Classical Heisenberg spins on the square bilayer, with J₁, J₁′, J₂, J₂′ and J₃

The infinite square bilayer consists of the integer points (x, y, z) with z = 0 or 1, with metric R² = x² + y² + z². Each site has a classical unit vector S in three dimensions, and H = Σ J Sᵢ·Sⱼ, counting each pair once, with couplings labelled by symmetry class.

class | R² | example | pairs per site
1 | 1 | (0,0,0) to (1,0,0), Δz = 0 | 2
1′ | 1 | (0,0,0) to (0,0,1), Δz = ±1 | 1/2
2 | 2 | (0,0,0) to (1,0,1), Δz = ±1 | 2
2′ | 2 | (0,0,0) to (1,1,0), Δz = 0 | 2
3 | 3 | (0,0,0) to (1,1,1) | 2

Bound the ground-state energy per site, E₀, for (J₁, J₁′, J₂, J₂′, J₃) = (10, 3, −6, 3, 2), (4, 1, 2, 2, 1), (−4, −2, 1, 3, 1) and (−6, 2, −4, −2, 3).

The Luttinger–Tisza method relaxes |S| = 1 on every site to ⟨|S|²⟩ = 1 on average. The energy is then a quadratic form in Fourier modes, so E₀ ≥ min λ(k), where λ is the lowest eigenvalue of Λ = ½ Σ J e^(ik·r), summed over the separations r from one sublattice to another. Here k·r = ux + vy, and the sublattices are those of (0,0,0) and (0,0,1). The nonzero upper entries are
Λ₁₁ = Λ₂₂ = J₁(cos u + cos v) + 2J₂′ cos u cos v
Λ₁₂ = (1/2)J₁′ + J₂(cos u + cos v) + 2J₃ cos u cos v

Symmetric points of the zone, with some exact eigenvalues, are:
k₁ = (0°, 0°): (4J₁ − J₁′ − 4J₂ + 4J₂′ − 4J₃)/2, (4J₁ + J₁′ + 4J₂ + 4J₂′ + 4J₃)/2
k₂ = (180°, 0°): (J₁′ − 4J₂′ − 4J₃)/2, (4J₃ − J₁′ − 4J₂′)/2
k₃ = (180°, 180°): (4J₂ + 4J₂′ − 4J₁ − J₁′ − 4J₃)/2, (J₁′ + 4J₂′ + 4J₃ − 4J₁ − 4J₂)/2

For (10, 3, −6, 3, 2), in terms of each class's mean C = ⟨Sᵢ·Sⱼ⟩, the energy per site is E = 20C₁ + (3/2)C₁′ − 12C₂ + 6C₂′ + 4C₃ ≥ −87/2. A squared sum of the spins a, b, c, … of a cluster is never negative, and averaging it over the cluster's symmetry images constrains these means. Brackets give the classes of its pairs.
On the right triangle a (0,0,0), b (0,1,0), c (1,0,1) [ab in class 1; ac in 2; bc in 3], ⟨|b + 2c − a|²⟩ = 6 − 2C₁ − 4C₂ + 4C₃, so L₁ = 3 − C₁ − 2C₂ + 2C₃ ≥ 0.
On the right triangle a (0,0,0), b (1,1,0), c (0,0,1) [ac in 1′; ab in 2′; bc in 3], ⟨|a + b + 2c|²⟩ = 6 + 4C₁′ + 2C₂′ + 4C₃, so L₂ = 3 + 2C₁′ + C₂′ + 2C₃ ≥ 0.
On (0,0,0), (1,0,0), (0,1,0) [ab, ac in 1; bc in 2′], ⟨|2a + b + c|²⟩ = 6 + 8C₁ + 2C₂′, so L₃ = 3 + 4C₁ + C₂′ ≥ 0. So E + 63/2 = L₁ + (3/4)L₂ + (21/4)L₃ + 10(1 − C₂) + (1/2)(1 + C₃) ≥ 0.
In floating point, λ = 39/2, −17/2, −63/2 at the symmetric points. The least found is −63/2, at k₃.
Collinear spins at azimuth k·r + φ on the site at r (one φ for each sublattice), with k = (180°, 180°), φ = (0°, 180°), all at polar angle 90° (as whenever none is given), have C = (−1, −1, 1, 1, −1) and E = −63/2. So E₀ = −63/2. Relative to the size of the upper bound, the gaps were 38% (bonds) and 0 (squares). The lower bound used only ⟨|S|²⟩ = 1, so it holds for every mode. The uniform mode has eigenvalue 39/2, so at magnetization M, E ≥ −63/2 + 51M², and a field h ≥ 102, which adds −hM, saturates the spins.

For (4, 1, 2, 2, 1), E = 8C₁ + (1/2)C₁′ + 4C₂ + 4C₂′ + 2C₃ ≥ −37/2.
On the regular tetrahedron a (0,0,0), b (1,1,0), c (1,0,1), d (0,1,1) [ac, ad, bc, bd in 2; ab, cd in 2′], ⟨|a + b + c + d|²⟩ = 4 + 8C₂ + 4C₂′, so L₄ = 1 + 2C₂ + C₂′ ≥ 0.
On the rectangle a (0,0,0), b (0,1,0), c (1,0,1), d (1,1,1) [ab, cd in 1; ac, bd in 2; ad, bc in 3], ⟨|a + b + c + d|²⟩ = 4 + 4C₁ + 4C₂ + 4C₃, so L₅ = 1 + C₁ + C₂ + C₃ ≥ 0.
On a (0,0,0), b (1,0,0), c (0,1,0), d (1,1,0), e (0,0,1) [ab, ac, bd, cd in 1; ae in 1′; be, ce in 2; ad, bc in 2′; de in 3], ⟨|a + 2b + 2c + 2d + e|²⟩ = 14 + 24C₁ + 2C₁′ + 8C₂ + 12C₂′ + 4C₃, so L₆ = 7 + 12C₁ + C₁′ + 4C₂ + 6C₂′ + 2C₃ ≥ 0. So E + 11/2 = (2/5)L₄ + (4/5)L₅ + (3/5)L₆ + (1/10)(1 − C₁′) ≥ 0.
Here λ = 11/2, −11/2, −11/2 at the symmetric points. The least found is −11/2, at k₂ and k₃.
Collinear spins with k = (180°, 0°), φ = (0°, 0°) have C = (0, 1, 0, −1, −1) and E = −11/2. So E₀ = −11/2. The gaps were 236% (bonds) and 0 (squares).

For (−4, −2, 1, 3, 1), E = −8C₁ − C₁′ + 2C₂ + 6C₂′ + 2C₃ ≥ −19.
On the square a (0,0,0), b (1,0,0), c (0,1,0), d (1,1,0) [ab, ac, bd, cd in 1; ad, bc in 2′], ⟨|b + c − a − d|²⟩ = 4 − 8C₁ + 4C₂′, so L₇ = 1 − 2C₁ + C₂′ ≥ 0. So E + 9 = L₄ + 4L₇ + (1 − C₁′) + (1 + C₂′) + 2(1 + C₃) ≥ 0.
Here λ = −5, −9, 13 at the symmetric points. The least found is −9, at k₂.
Collinear spins with k = (180°, 0°), φ = (0°, 0°) have C = (0, 1, 0, −1, −1) and E = −9. So E₀ = −9. The gaps were 111% (bonds) and 0 (squares).

For (−6, 2, −4, −2, 3), E = −12C₁ + C₁′ − 8C₂ − 4C₂′ + 6C₃ ≥ −31.
On the rectangle a (0,0,0), b (1,1,0), c (0,0,1), d (1,1,1) [ac, bd in 1′; ab, cd in 2′; ad, bc in 3], ⟨|b + c − a − d|²⟩ = 4 − 4C₁′ − 4C₂′ + 4C₃, so L₈ = 1 − C₁′ − C₂′ + C₃ ≥ 0.
On the square a (0,0,0), b (1,0,0), c (0,0,1), d (1,0,1) [ab, cd in 1; ac, bd in 1′; ad, bc in 2], ⟨|a − b + c − d|²⟩ = 4 − 4C₁ + 4C₁′ − 4C₂, so L₉ = 1 − C₁ + C₁′ − C₂ ≥ 0. So E + 17 = 2L₇ + 6L₈ + 7L₉ + (1 − C₁) + (1 − C₂) ≥ 0.
Here λ = −17, −1, −7 at the symmetric points. The least found is −17, at k₁.
Collinear spins with k = (0°, 0°), φ = (0°, 0°) have C = (1, 1, 1, 1, 1) and E = −17. So E₀ = −17. The gaps were 82% (bonds) and 0 (squares).